A dodecomino in the magnetic field B = 2

· ■ ■ ■ ■ ■
· ■ ■ ■ · ·
■ ■ ■ ■ · ·

These unit squares have the origin at the picture's lower left corner. Bound the lowest eigenvalue λ₁ of the continuum (−i∇ − A)², with curl A = B and hard walls.

Bounds, including that on |A|, are rounded outwards (lower ones down, upper ones up). Percentages come from the printed bounds.

The flux is 2×12/2π = 3.82 quanta. Take A = B(0.1x − 0.6y + 0.7, 0.4x − 0.1y − 0.9).

hull corner | A/B | squared
(0, 0) | (0.7, −0.9) | 1.3
(4, 0) | (1.1, 0.7) | 1.7
(6, 2) | (0.1, 1.3) | 1.7
(6, 3) | (−0.5, 1.2) | 1.69
(1, 3) | (−1, −0.8) | 1.64
(0, 1) | (0.1, −1) | 1.01

So |A| ≤ 1.31B, and by the triangle inequality no √λₙ moves faster than 1.31 per unit of B. If the bound so carried for level n exceeds Ritz value n − 1, Lehmann–Goerisch restores tight lower bounds below n. Each step thus spends at least one level. At B = 0, where Lehmann–Goerisch starts the chain from Liu's bound on a higher level, 2.1500 ≤ λ₁ ≤ 2.1501. Each row carries one bound to the next field, checks it against the Ritz value below it, and encloses λ₁ there.

at the old B | new B | carried bound | Ritz | λ₁
λ₃₂ ≥ 42.46 | 0.02 | (√42.46 − 0.0262)² ≥ 42.11 | λ₃₁ ≤ 41.40 | 2.150 to 2.151
λ₂₈ ≥ 39.20 | 0.08 | (√39.20 − 0.0786)² ≥ 38.22 | λ₂₇ ≤ 37.28 | 2.150 to 2.151
λ₂₆ ≥ 36.44 | 0.12 | (√36.44 − 0.0524)² ≥ 35.81 | λ₂₅ ≤ 35.09 | 2.152 to 2.153
λ₂₅ ≥ 34.82 | 0.2 | (√34.82 − 0.1048)² ≥ 33.59 | λ₂₄ ≤ 33.06 | 2.155 to 2.156
λ₂₄ ≥ 32.82 | 0.24 | (√32.82 − 0.0524)² ≥ 32.22 | λ₂₃ ≤ 31.54 | 2.158 to 2.159
λ₂₃ ≥ 31.27 | 0.28 | (√31.27 − 0.0524)² ≥ 30.68 | λ₂₂ ≤ 30.23 | 2.161 to 2.162
λ₂₂ ≥ 29.96 | 0.32 | (√29.96 − 0.0524)² ≥ 29.38 | λ₂₁ ≤ 29.01 | 2.164 to 2.166
λ₂₀ ≥ 28.32 | 0.38 | (√28.32 − 0.0786)² ≥ 27.48 | λ₁₉ ≤ 27.15 | 2.171 to 2.172
λ₁₈ ≥ 26.46 | 0.54 | (√26.46 − 0.2096)² ≥ 24.34 | λ₁₇ ≤ 24.05 | 2.192 to 2.193
λ₁₇ ≥ 23.97 | 0.62 | (√23.97 − 0.1048)² ≥ 22.95 | λ₁₆ ≤ 22.63 | 2.206 to 2.207
λ₁₆ ≥ 22.55 | 0.72 | (√22.55 − 0.131)² ≥ 21.32 | λ₁₅ ≤ 21.05 | 2.225 to 2.226
λ₁₅ ≥ 20.99 | 0.84 | (√20.99 − 0.1572)² ≥ 19.57 | λ₁₄ ≤ 19.36 | 2.252 to 2.253
λ₁₃ ≥ 19.10 | 0.9 | (√19.10 − 0.0786)² ≥ 18.41 | λ₁₂ ≤ 18.21 | 2.267 to 2.268
λ₁₂ ≥ 18.17 | 1 | (√18.17 − 0.131)² ≥ 17.07 | λ₁₁ ≤ 16.86 | 2.294 to 2.295
λ₁₁ ≥ 16.83 | 1.18 | (√16.83 − 0.2358)² ≥ 14.95 | λ₁₀ ≤ 14.86 | 2.350 to 2.351
λ₁₀ ≥ 14.77 | 1.28 | (√14.77 − 0.131)² ≥ 13.78 | λ₉ ≤ 13.55 | 2.385 to 2.386
λ₉ ≥ 13.51 | 1.34 | (√13.51 − 0.0786)² ≥ 12.93 | λ₈ ≤ 12.82 | 2.408 to 2.409
λ₈ ≥ 12.78 | 1.42 | (√12.78 − 0.1048)² ≥ 12.04 | λ₇ ≤ 11.90 | 2.439 to 2.440
λ₇ ≥ 11.87 | 1.58 | (√11.87 − 0.2096)² ≥ 10.46 | λ₆ ≤ 10.33 | 2.506 to 2.507
λ₅ ≥ 10.10 | 1.88 | (√10.10 − 0.393)² ≥ 7.756 | λ₄ ≤ 7.598 | 2.649 to 2.650
λ₄ ≥ 7.584 | 2 | (√7.584 − 0.1572)² ≥ 6.742 | λ₃ ≤ 6.537 | 2.71227 to 2.71235

After 21 steps with 1136 quintic functions (6.6 s), 2.71227 ≤ λ₁ ≤ 2.71235, a width of 0.014% of the magnetic shift, which is about 2.71235 − 2.1500 = 0.56235. Also 4.274 ≤ λ₂ ≤ 4.275 and 6.525 ≤ λ₃ ≤ 6.537. The Landau bound λ₁ ≥ B reaches 74% of λ₁, and the diamagnetic bound, which is the field-free 2.1500, reaches 79%. Uncertified, the field-free state has the position covariance C ≈ [0.311, 0.017; 0.017, 0.300], so its shift B² det C/tr C ≈ 0.609 in the best linear gauge is 1.08 times the true one.